Classical spins with compass and Dzyaloshinskii–Moriya terms on the simple cubic lattice, with J₁, K₁ and D₁

The infinite simple cubic lattice consists of the integer points (x, y, z), with metric R² = x² + y² + z². Each site has a classical unit vector S in three dimensions, and each pair of class 1 has the energy J₁ S·S′ + K₁(n·S)(n·S′) + D₁ n·(S×S′). For the separation (x, y, z) from S to S′, n is the shortest integer vector along it.

class | R² | example | pairs per site
1 | 1 | (0,0,0) to (1,0,0) | 3

Bound the ground-state energy per site, E₀, for (J₁, K₁, D₁) = (1, −3, 6), (−1, −3, −1), (−2, 3, −3) and (2, −1, −2).

Decimal bounds are rounded outwards (lower ones down, upper ones up). Gaps come from the printed bounds.

The Luttinger–Tisza method relaxes |S| = 1 on every site to ⟨|S|²⟩ = 1 on average. The energy is then a quadratic form in Fourier modes, so E₀ ≥ min λ(k), where λ is the lowest eigenvalue of Λ = ½ Σ M e^(ik·r), summed over the separations r, with M the matrix of a bond S·MS′. Here k·r = ux + vy + wz. The nonzero upper entries are
Λ(x,x) = J₁(cos u + cos v + cos w) + K₁ cos u
Λ(x,y) = D₁ i sin w
Λ(x,z) = −D₁ i sin v
Λ(y,y) = J₁(cos u + cos v + cos w) + K₁ cos v
Λ(y,z) = D₁ i sin u
Λ(z,z) = J₁(cos u + cos v + cos w) + K₁ cos w

Symmetric points of the zone, with some exact eigenvalues, are:
k₁ = (0°, 0°, 0°): 3J₁ + K₁ (×3)
k₂ = (180°, 0°, 0°): J₁ − K₁, J₁ + K₁ (×2)
k₃ = (180°, 180°, 0°): −J₁ − K₁ (×2), K₁ − J₁
k₄ = (180°, 180°, 180°): −3J₁ − K₁ (×3)

For (1, −3, 6), the largest singular value of M is √37 in class 1, so term by term E₀ ≥ −3·√37 ≥ −18.25.
In floating point, λ = 0, −2, −4, 0 at the symmetric points. The least found is −10.3923, at k = (90°, 90°, 90°). A grid of N steps along each reciprocal period misses at most B(2π/N)²/8, where B sums bounds on Λ's second derivatives in those phases. With B = 21, the grids N = 8, 64, 8192 (refined only where needed, in interval arithmetic) each have the least λ = −10.3923, and so prove E₀ ≥ −12.1, −10.418, −10.3924, in 0.4 s.
Coplanar spins at azimuth k·r on the site at r, with k = (−90°, 90°, 90°), all at polar angle 90° (as whenever none is given), turning right-handedly about (1,−1,−1) and averaged over a common phase, have energies per site, coupling by coupling, of (0, 0, −10.3923) and E ≤ −10.3923. So −10.3924 ≤ E₀ ≤ −10.3923. Relative to the size of the upper bound, the gaps were 76% (terms) and 0.00096% (Luttinger–Tisza, all from the grid and rounding).

For (−1, −3, −1), the largest singular value of M is 4 in class 1, so term by term E₀ ≥ −3·4 = −12.
Here λ = −6, −4, −2, 6 at the symmetric points. The least found is −6.4142, at k = (45°, 0°, 0°). With B = 12, the grids N = 8, 64, 8192 each have the least λ = −6.4142, and so prove E₀ ≥ −7.34, −6.429, −6.4143, in 0.4 s.
Coplanar spins with k = (45°, 0°, 0°), turning right-handedly about (1,0,0) and averaged over a common phase, have energies (−2.7071, −3, −0.7071) and E ≤ −6.4142. So −6.4143 ≤ E₀ ≤ −6.4142. The gaps were 87% (terms) and 0.0016% (Luttinger–Tisza, all from the grid and rounding).

For (−2, 3, −3), the largest singular value of M is √13 in class 1, so term by term E₀ ≥ −3·√13 ≥ −10.82.
Here λ = −3, −5, −1, 3 at the symmetric points. The least found is −6, at k = (60°, 60°, 60°). With B = 15, the grids N = 8, 64, 8192 have the least λ = −5.7956, −5.9968, −6.0000, and so prove E₀ ≥ −6.96, −6.015, −6.0001, in 0.6 s.
Coplanar spins with periods (1,0,1), (0,1,1), (2,2,−2), pointing along [1,−1,0] at (0,0,0); [0,−1,−1] at (1,0,0); [1,0,1] at (0,0,1); [−1,0,−1] at (2,0,0); [0,1,1] at (0,0,2); [−1,1,0] at (3,0,0), have energies (−3, 3/2, −9/2) and E = −6. So −6.0001 ≤ E₀ ≤ −6. The gaps were 80% (terms) and 0.0017% (Luttinger–Tisza, all from the grid and rounding).

For (2, −1, −2), the largest singular value of M is √8 in class 1, so term by term E₀ ≥ −3·√8 ≥ −8.49.
Here λ = 5, 1, −3, −5 at the symmetric points. The least found is −6.0828, at k = (145.3°, 145.3°, 145.3°). With B = 12, the grids N = 8, 64, 8192 have the least λ = −5.9850, −6.0819, −6.08276, and so prove E₀ ≥ −6.92, −6.097, −6.0828, in 0.7 s.
Coplanar spins, optimized in the 5-site cell with periods (1,0,1), (0,1,1), (1,2,−2) (directions not listed), have energies (−4.8541, 0.8090, −2.0361) and E ≤ −6.0812. Coplanar spins with k = (145.3°, 145.3°, 145.3°), turning right-handedly about (1,1,1) and averaged over a common phase, have energies (−4.93286, 0.82214, −1.97204) and E ≤ −6.0827. So −6.0828 ≤ E₀ ≤ −6.0827. The gaps were 40% (terms) and 0.0016% (Luttinger–Tisza, all from the grid and rounding).